Handy–Bessis bounds for a symmetric top in the potential −2 cos θ − 8 cos²θ + 25 cos⁶θ, with M = 3 and K = −2

A symmetric top, whose axis is at an angle θ to a field, has H = J² + V with V = −2 cos θ − 8 cos²θ + 25 cos⁶θ. Energies are in units of the rotational constant B, and leave out the constant (A − B)K². The angular momentum is M = 3 about the field and K = −2 about the axis, and J is not truncated. Bound the lowest level of this sector, E₀.

Bounds, including derived ones, are rounded outwards (lower ones down, upper ones up). Widths and widening factors come from the printed numbers.

Let z = cos θ, with a prime for d/dz. The lowest state has no node, so μₜ = ∫zᵗ Gψ dz, with G = (1 − z)^(5/2) (1 + z)^(1/2), are the moments of a positive measure. For a test function Gh, (H − E)Gh = GR with
  R = (z² − 1)h″ + (8z + 4)h′ + (25z⁶ − 8z² − 2z + 12 − E)h.
At E = E₀, ∫GRψ dz = 0. Taking h = zᵗ gives
  25μₜ₊₆ − 8μₜ₊₂ − 2μₜ₊₁ + [(t + 3)(t + 4) − E]μₜ + 4tμₜ₋₁ − t(t − 1)μₜ₋₂ = 0
With μ₀ = 1, in terms of E, μ₁, μ₂, μ₃, μ₄ and μ₅,
  μ₆ = −0.48 + 0.04E + 0.08μ₁ + 0.32μ₂
  μ₇ = −0.16 − 0.8μ₁ + 0.04Eμ₁ + 0.08μ₂ + 0.32μ₃
  μ₈ = 0.08 − 0.32μ₁ − 1.2μ₂ + 0.04Eμ₂ + 0.08μ₃ + 0.32μ₄
  μ₉ = 0.24μ₁ − 0.48μ₂ − 1.68μ₃ + 0.04Eμ₃ + 0.08μ₄ + 0.32μ₅

Their Hankel matrix must be positive, also when weighted by 1 − z². For instance,
  μ₄μ₆ − μ₅² = −0.48μ₄ + 0.04Eμ₄ + 0.08μ₁μ₄ + 0.32μ₂μ₄ − μ₅² ≥ 0
Where that fails, some h has R > 0, which the integral above forbids at E₀. At E = 10.6,
  h = z² + 20z + 40
  h′ = 2z + 20
  h″ = 2
  R = 25z⁸ + 500z⁷ + 1000z⁶ − 8z⁴ − 162z³ − 340.6z² + 116z + 134
R is positive for −1 < z < 1, with minimum 8.3 at z ≈ −0.620. As h > 0 too, the local energy E + R/h exceeds E, and E₀ > 10.6 (Barta).
At E = 12.4,
  h = −z⁴ + 2z³ + 1.7z² + 1.33z + 4.37
  h′ = −4z³ + 6z² + 3.4z + 1.33
  h″ = −12z² + 12z + 3.4
  R = −25z¹⁰ + 50z⁹ + 42.5z⁸ + 33.25z⁷ + 117.25z⁶ − 14z⁵ − 61.2z⁴ + 29.16z³ + 28.3z² + 2.968z + 0.172
R is positive for −1 < z < 1, with minimum 0.029 at z ≈ −0.614. Also h > 0, so E₀ > 12.4.
At E = 15,
  h = z² − 1.3
  h′ = 2z
  h″ = 2
  R = 25z⁸ − 32.5z⁶ − 8z⁴ − 2z³ + 25.4z² + 10.6z + 1.9
R is positive for −1 < z < 1, with minimum 0.79 at z ≈ −0.211. Here h < 0, so the local energy E + R/h is below E, and E₀ < 15.
At E = 12.77,
  h = z⁴ − 0.1z² − 0.4z − 1.88
  h′ = 4z³ − 0.2z − 0.4
  h″ = 12z² − 0.2
  R = 25z¹⁰ − 2.5z⁸ − 10z⁷ − 55z⁶ − 2z⁵ + 44.03z⁴ + 19.4z³ + 2.117z² + 0.068z + 0.0476
R is positive for −1 < z < 1, with minimum 0.017 at z ≈ −0.291. Here h < 0, so the local energy E + R/h is below E, and E₀ < 12.77.
The table has the best bounds found as more moments are used, each with an exactly checked h. Diagonalization guides the search for E. The interval's width is relative to the first excitation energy in this sector, E₁ − E₀ ≈ 8.70.

moments up to | matrix size | E₀ | width | seconds
z⁶ | 4 | [9.0, 31.1] | 2.5 | 0.03
z⁸ | 5 | [11.2, 14.1] | 0.33 | 0.04
z¹⁰ | 6 | [12.45, 12.73] | 0.032 | 0.05
z¹² | 7 | [12.54, 12.73] | 0.022 | 0.06
z¹⁴ | 8 | [12.6273, 12.636] | 0.0010 | 0.07
z¹⁶ | 9 | [12.6288, 12.6325] | 4.3×10⁻⁴ | 0.08
z²⁰ | 11 | [12.630532, 12.630565] | 3.8×10⁻⁶ | 0.1
z²⁴ | 13 | [12.63055100, 12.63055122] | 2.5×10⁻⁸ | 0.2

With moments up to z¹⁰: leaving out the matrix weighted by 1 − z² widens the interval to [11.9, 12.73], by a factor of 3.0.

E₀ is concave in the coefficient of z⁶ in V, with slope ⟨z⁶⟩. The same method gives E₀ ≥ 12.5037149 at 23 and E₀ ≥ 12.7493687 at 27. The chords to E₀ ≤ 12.63055122 at 25 put ⟨z⁶⟩ in [0.0594, 0.0635], and diagonalization gives 0.0613.

Perturbation theory about the free top multiplies its lowest state by 1 + h₁ + h₂ + …, with
  h₁ = (1649z + 538z² + 1200z³ − 1425z⁴ + 660z⁵ − 1650z⁶)/5148
Its partial sums, of the terms as rounded, compare with the best bounds on E₀ as follows.

order | energy term | sum | (sum − nearer bound)/(E₁ − E₀)
0 and 1 | 5608/429 ≈ 13.07226 | 13.07226 | 0.051
2 | ≈ −0.63241 | 12.43985 | −0.022
3 | ≈ 0.25686 | 12.69671 | 0.0076
4 | ≈ −0.07942 | 12.61729 | −0.0015
5 | ≈ 0.01060 | 12.62789 | −3.1×10⁻⁴
6 | ≈ 0.00671 | 12.63460 | 4.7×10⁻⁴

Let E* be the lowest level for M = 4. With test functions (1 − z)³ (1 + z) h,
  R = (z² − 1)h″ + (10z + 4)h′ + (25z⁶ − 8z² − 2z + 20 − E)h
  25μₜ₊₆ − 8μₜ₊₂ − 2μₜ₊₁ + [(t + 4)(t + 5) − E]μₜ + 4tμₜ₋₁ − t(t − 1)μₜ₋₂ = 0
  μ₆ = −0.8 + 0.04E + 0.08μ₁ + 0.32μ₂
  μ₇ = −0.16 − 1.2μ₁ + 0.04Eμ₁ + 0.08μ₂ + 0.32μ₃
  μ₈ = 0.08 − 0.32μ₁ − 1.68μ₂ + 0.04Eμ₂ + 0.08μ₃ + 0.32μ₄
At E = 19.94,
  h = −z⁴ + 0.5z³ + 0.9z² + 0.5z + 2.5
  h′ = −4z³ + 1.5z² + 1.8z + 0.5
  h″ = −12z² + 3z + 1.8
  R = −25z¹⁰ + 12.5z⁹ + 22.5z⁸ + 12.5z⁷ + 70.5z⁶ − 2z⁵ − 60.26z⁴ − 3.77z³ + 16.854z² + 4.23z + 0.35
R is positive for −1 < z < 1, with minimum 0.054 at z ≈ −0.637. Also h > 0, so E* > 19.94.
At E = 20.22,
  h = z⁴ − 0.35z² − 0.2z − 1.8
  h′ = 4z³ − 0.7z − 0.2
  h″ = 12z² − 0.7
  R = 25z¹⁰ − 8.75z⁸ − 5z⁷ − 53z⁶ − 2z⁵ + 54.58z⁴ + 18.3z³ − 4.823z² − 1.156z + 0.296
R is positive for −1 < z < 1, with minimum 0.015 at z ≈ −0.428. Here h < 0, so the local energy E + R/h is below E, and E* < 20.22.
Moments up to z²⁴ put E* in [20.10732224, 20.10732246], and E* − E₀ in [7.47677102, 7.47677146].